A semiclassical series with a proved remainder for a deep well on the line

(a) A particle on the line has H = −d²/dx² + V with V = g²F² and F = x⁵ + 8x³ + 16x (ħ²/2m = 1). E₀ is its lowest energy. Enclose E₀ for every g > 0.
(b) E₀ is its lowest energy among odd states. The rest is as in (a).

Bounds are rounded outwards (lower ones down, upper ones up). Percentage gaps come from the rounded numbers as printed.

(a) The ground state has no node, so work among even states. By symmetry all formulas are written for x > 0.

If exp(−∫W) decays, E₀ lies between the extremes of the local energy U = V + W′ − W². With W = gF + W₁, U = g(F′ − 2FW₁) + A, where A = W₁′ − W₁². F grows while the corrections stay bounded, so the decay is assured.

Here F′ = 5x⁴ + 24x² + 16, which is 16 where F = 0. W₁ = x(5x² + 24)/(2(x² + 4)²) makes the bracket equal to that everywhere, and A = −(35x⁶ + 304x⁴ + 480x² − 768)/(4(x² + 4)⁴). Now
  (x² + 4)⁴(A + 3/5) = 3x⁸/5 + 17x⁶/20 − 92x⁴/5 + 168x²/5 + 1728/5 = (x² − 6)²(3x⁴/5 + 62x²/15 + 48/5) + 47x⁶/12 ≥ 0
  (x² + 4)⁴(3/4 − A) = 3x⁸/4 + 83x⁶/4 + 148x⁴ + 312x² ≥ 0
so 16g − 3/5 ≤ E₀ ≤ 16g + 3/4.

At three couplings, the last bounds on E₀ and their gap as a share of the energy itself are
g | lower | upper | numerical (uncertified) | gap
1/8 | 1.40 | 2.75 | 2.59 | 52%
1/2 | 7.40 | 8.75 | 8.69 | 16%
2 | 31.40 | 32.75 | 32.73 | 4.1%

(b) Writing ψ = xf(|x|) makes f a radial function in 3 dimensions, with ∇²f = f″ + 2f′/x and weight x². Below, x stands for |x|.

If exp(−∫W) decays, E₀ lies between the extremes of the local energy U = V + div W − W², where div W = W′ + 2W/x. With W = gF + W₁, U = g(div F − 2FW₁) + A, where A = div W₁ − W₁².

Here div F = 7x⁴ + 40x² + 48, which is 48 where F = 0. W₁ = x(7x² + 40)/(2(x² + 4)²) makes the bracket equal to that everywhere, and A = −(35x⁶ + 304x⁴ − 160x² − 3840)/(4(x² + 4)⁴). Now
  (x² + 4)⁴(A + 1/2) = x⁸/2 − 3x⁶/4 − 28x⁴ + 168x² + 1088 = (x² − 8)²(x⁴/2 + 55x²/8 + 17) + 3x⁶/8 + 33x⁴ ≥ 0
  (x² + 4)⁴(15/4 − A) = 15x⁸/4 + 275x⁶/4 + 436x⁴ + 920x² ≥ 0
so 48g − 1/2 ≤ E₀ ≤ 48g + 15/4.

At three couplings, the last bounds on E₀ and their gap as a share of the energy itself are
g | lower | upper | numerical (uncertified) | gap
1/4 | 11.5 | 15.8 | 15.0 | 29%
1 | 47.5 | 51.8 | 51.5 | 8.3%
4 | 191.5 | 195.8 | 195.7 | 2.2%